Freezing one spin at a time: a lower bound for a wheel with 8 spokes in the Hubbard model

The nine sites have one orbital each, and the 16 bonds are 1–2–…–9, 1–8, 1–9, 2–9, 3–9, 4–9, 5–9, 6–9 and 7–9. The Hamiltonian is H = −t Σ hᵢⱼ + U Σ nᵢ↑nᵢ↓, where hᵢⱼ = Σσ (c†ᵢσ cⱼσ + h.c.) hops along a bond. Here t = 1 and U = 3, so energies are in units of t.

We bound E₀, the lowest energy of this finite lattice model with six electrons, from below using only 9×9 matrices.

Bounds are rounded outwards (lower ones down, upper ones up), unless marked “about”. Gaps and percentages come from the printed numbers.

The one-electron levels are −4, −1.414 (twice), 0 (twice), 1.414 (twice) and 2 (twice), so six free electrons close a shell below a gap of 1.414. Minimizing the one-body part and the interaction separately gives about −13.66. From above, the best determinant found gives −10.656 and a Lanczos vector of spin 0 over 7056 determinants gives E₀ ≤ −11.364, a correlation energy of 0.708.

Every multiplet has a state with three electrons of each spin. Write H = H↑ + H↓, where H↑ has the up spins' one-body terms and half of the interaction. The down electrons don't move in H↑ (a Falicov–Kimball model), so its minimum is found by freezing them on three sites, raising those by 1.5, and filling the lowest three levels. H↓ has the same minimum. There are 84 patterns, in 9 symmetry classes, and all were bounded in interval arithmetic in <0.01 s. A bond is cut if just one of its ends holds a frozen electron.

frozen on | equivalent patterns | bonds cut | moving electrons there | energy ≥
{1, 3, 6} | 8 | 9 | 0.48 | −5.7677
{1, 2, 4} | 16 | 7 | 0.47 | −5.7640
{1, 2, 3} | 8 | 5 | 0.52 | −5.7085
{1, 3, 5} | 8 | 9 | 0.55 | −5.6978
{1, 4, 9} | 8 | 10 | 0.56 | −5.6947
{1, 2, 5} | 16 | 7 | 0.52 | −5.6944
{1, 2, 9} | 8 | 8 | 0.56 | −5.6711
{1, 3, 9} | 8 | 10 | 0.61 | −5.6623
{1, 5, 9} | 4 | 10 | 0.63 | −5.6222

With {1, 3, 6} frozen, the filled levels are −3.695, −1.202 and −0.871, and the next is 0.332. Before rounding, the filled levels add up to the table's first energy, so E₀ ≥ 2×(−5.7677) = −11.5354. That closes 93% of the distance from −13.66 to the upper bound and leaves 24% of the correlation energy.

Nothing yet makes the frozen and the moving electrons share one density, as the two spins do at Sᶻ = 0 in any multiplet. Adding Σ wᵢ(nᵢ↑ − nᵢ↓) to H↑ and subtracting it from H↓ leaves H unchanged, and keeps the halves mirror images. A moving electron now pays wᵢ and a frozen one −wᵢ. The table gives mean densities per spin and site for the pattern above, each rounded on its own, and tuned values of w, with w₁ = 0.

equivalent sites | frozen | moving | trial state | w
1, 2, 3, 4, 5, 6, 7, 8 | 3/8 | 0.33 | 0.33 | 0
9 | 0 | 0.37 | 0.33 | 0.07

lowest patterns now | bonds cut | filled levels' sum ≥ | Σw over the pattern | energy ≥
{1, 4, 9} | 10 | −5.6773 | 0.07 | −5.7473
{1, 3, 6} | 9 | −5.7422 | 0 | −5.7422
{1, 2, 4} | 7 | −5.7381 | 0 | −5.7381
{1, 2, 9} | 8 | −5.6535 | 0.07 | −5.7235
{1, 3, 9} | 10 | −5.6446 | 0.07 | −5.7146
{1, 2, 3} | 5 | −5.6820 | 0 | −5.6820

So E₀ ≥ 2×(−5.7473) = −11.4946, and the gap shrinks by 24%, to 18% of the correlation energy. For other U and electron numbers N the same steps give:

U | N | a lowest pattern at w = 0 | bonds cut | E₀ ≥ | with tuned w | E₀ ≤ (determinant)
−4 | 6 | {1, 3, 6} | 9 | −19.797 | −19.713 | −17.919
0.5 | 6 | {1, 3, 6} | 9 | −13.187 | −13.187 | −13.156
2 | 6 | {1, 3, 6} | 9 | −12.078 | −12.057 | −11.656
4 | 6 | {1, 3, 6} | 9 | −11.107 | −11.037 | −9.687
8 | 6 | {1, 2, 4} | 7 | −10.073 | −9.914 | −7.495
16 | 6 | {1, 2, 3} | 5 | −9.401 | −9.153 | −6.205
3 | 2 | {1} | 3 | −7.817 | −7.618 | −7.532
3 | 4 | {1, 5} | 6 | −10.439 | −10.238 | −9.849
3 | 8 | {1, 3, 5, 7} | 12 | −10.556 | −10.528 | −9.160
3 | 10 | {1, 2, 3, 6, 9} | 8 | −6.927 | −6.460 | −5.191
3 | 12 | {1, 2, 3, 4, 5, 9} | 5 | −0.752 | −0.219 | 0.963